Counting the bound states of a Morse-like well

(a) A particle on the line has H = −d²/dx² + V with V = (1/2)e^(−3x) + 4e^(−2x) − 4e^(−x) (ħ²/2m = 1). How many levels E₀ < E₁ < … lie below the continuum? Also enclose the highest of them.
(b) As in (a), with V = 2e^(−3x) + 4e^(−2x) − 4e^(−x).
(c) As in (a), with V = 4e^(−3x) + 4e^(−2x) − 4e^(−x).

Bounds are rounded outwards (lower ones down, upper ones up). Gaps and percentages come from the rounded numbers as printed.

(a) Put y = e^(−x) > 0, so that y′ = −y and V = y³/2 + 4y² − 4y. The continuum starts at 0, which is also the min–max value of any level that doesn't exist.

The Morse potential V₀ = 4y² − 6y has levels eₙ = −(1 − n)² for n < 1, and a continuum from 0. Since
  V − V₀ = y³/2 + 2y ≥ 0
min–max gives E₁ ≥ 0. So there is at most one level.

Take ψ = φ = √y·e^(−9y/4), so that ψ′/φ = 9y/4 − 1/2. Averaging over the normalized φ², ⟨yⁿ⁺¹⟩/⟨yⁿ⟩ = 2(n + 1)/9, so ⟨y⟩ = 2/9, ⟨y²⟩ = 8/81 and ⟨y³⟩ = 16/243. Then
  kinetic = ⟨81y²/16 − 9y/4 + 1/4⟩ = 1/2 − 1/2 + 1/4 = 1/4
  potential = ⟨y³/2 + 4y² − 4y⟩ = 8/243 + 32/81 − 8/9 = −112/243
and E₀ ≤ 1/4 − 112/243 = −205/972 < −0.2109. That is below 0, so the count is exactly one.

For real W(x), integrating ‖ψ′ + Wψ‖² by parts gives H = A†A + U, with A = d/dx + W and U = V + W′ − W². As A†A ≥ 0, E₀ ≥ inf U, and a number lies under U if the difference can be written with no negative term. With W = by + a, U = y³/2 + (4 − b²)y² − (2ab + b + 4)y − a², and inf U is largest near a = 0.472 and b = −2.11. For W = 47/100 − 21y/10,
  W′ = 21y/10 and W² = 441y²/100 − 987y/500 + 2209/10000
  U = y³/2 − 41y²/100 + 37y/500 − 2209/10000
  U + 113/500 = y³/2 − 41y²/100 + 37y/500 + 51/10000 = (y − 9/20)²(y/2 + 47/2400) + (49/2400)(y − 33/140)² ≥ 0
so E₀ ≥ −113/500 = −0.226.

So −0.2260 ≤ E₀ ≤ −0.2109, a gap of 7.1% of its binding energy. Numerically (uncertified) E₀ ≈ −0.21145. On the same scale the lower bound misses it by 6.9%, and the upper by 0.26%.

(b) Put y = e^(−x) > 0, so that y′ = −y and V = 2y³ + 4y² − 4y.

The Morse potential V₀ = 9y² − 9y has levels eₙ = −(1 − n)² for n < 1, and a continuum from 0. Since
  V − V₀ = 2y³ − 5y² + 5y = 2y(y − 5/4)² + 15y/8 ≥ 0
min–max gives E₁ ≥ 0. So there is at most one level.

Take ψ = φ = y^(2/5) e^(−13y/5), so that ψ′/φ = 13y/5 − 2/5. Averaging over the normalized φ², ⟨yⁿ⁺¹⟩/⟨yⁿ⟩ = (5n + 4)/26, so ⟨y⟩ = 2/13, ⟨y²⟩ = 9/169 and ⟨y³⟩ = 63/2197. Then
  kinetic = ⟨169y²/25 − 52y/25 + 4/25⟩ = 9/25 − 8/25 + 4/25 = 1/5
  potential = ⟨2y³ + 4y² − 4y⟩ = 126/2197 + 36/169 − 8/13 = −758/2197
and E₀ ≤ 1/5 − 758/2197 = −1593/10985 < −0.1450. That is below 0, so the count is exactly one.

With W = by + a, U = 2y³ + (4 − b²)y² − (2ab + b + 4)y − a², and inf U is largest near a = 0.413 and b = −2.36. For W = 5/12 − 7y/3,
  W′ = 7y/3 and W² = 49y²/9 − 35y/18 + 25/144
  U = 2y³ − 13y²/9 + 5y/18 − 25/144
  U + 25/144 = 2y³ − 13y²/9 + 5y/18 = 2y(y − 13/36)² + 11y/648 ≥ 0
so E₀ ≥ −25/144 > −0.1737.

So −0.1737 ≤ E₀ ≤ −0.1450, a gap of 20% of its binding energy. Numerically (uncertified) E₀ ≈ −0.14581. On the same scale the lower bound misses it by 19%, and the upper by 0.56%.

(c) Put y = e^(−x) > 0, so that y′ = −y and V = 4y³ + 4y² − 4y.

The Morse potential V₀ = 9y² − 9y has levels eₙ = −(1 − n)² for n < 1, and a continuum from 0. Since
  V − V₀ = 4y³ − 5y² + 5y = 4y(y − 1)² + 3y² + y ≥ 0
min–max gives E₁ ≥ 0. So there is at most one level.

Take ψ = φ = y^(1/3) e^(−17y/6), so that ψ′/φ = 17y/6 − 1/3. Averaging over the normalized φ², ⟨yⁿ⁺¹⟩/⟨yⁿ⟩ = (3n + 2)/17, so ⟨y⟩ = 2/17, ⟨y²⟩ = 10/289 and ⟨y³⟩ = 80/4913. Then
  kinetic = ⟨289y²/36 − 17y/9 + 1/9⟩ = 5/18 − 2/9 + 1/9 = 1/6
  potential = ⟨4y³ + 4y² − 4y⟩ = 320/4913 + 40/289 − 8/17 = −1312/4913
and E₀ ≤ 1/6 − 1312/4913 = −2959/29478 < −0.1003. That is below 0, so the count is exactly one.

With W = by + a, U = 4y³ + (4 − b²)y² − (2ab + b + 4)y − a², and inf U is largest near a = 0.361 and b = −2.58. For W = 9/25 − 13y/5,
  W′ = 13y/5 and W² = 169y²/25 − 234y/125 + 81/625
  U = 4y³ − 69y²/25 + 59y/125 − 81/625
  U + 2/15 = 4y³ − 69y²/25 + 59y/125 + 7/1875 = (y − 7/20)²(4y + 16/525) + y²/105 + y/300 ≥ 0
so E₀ ≥ −2/15 > −0.1334.

So −0.1334 ≤ E₀ ≤ −0.1003, a gap of 33% of its binding energy. Numerically (uncertified) E₀ ≈ −0.10132. On the same scale the lower bound misses it by 32%, and the upper by 1.0%.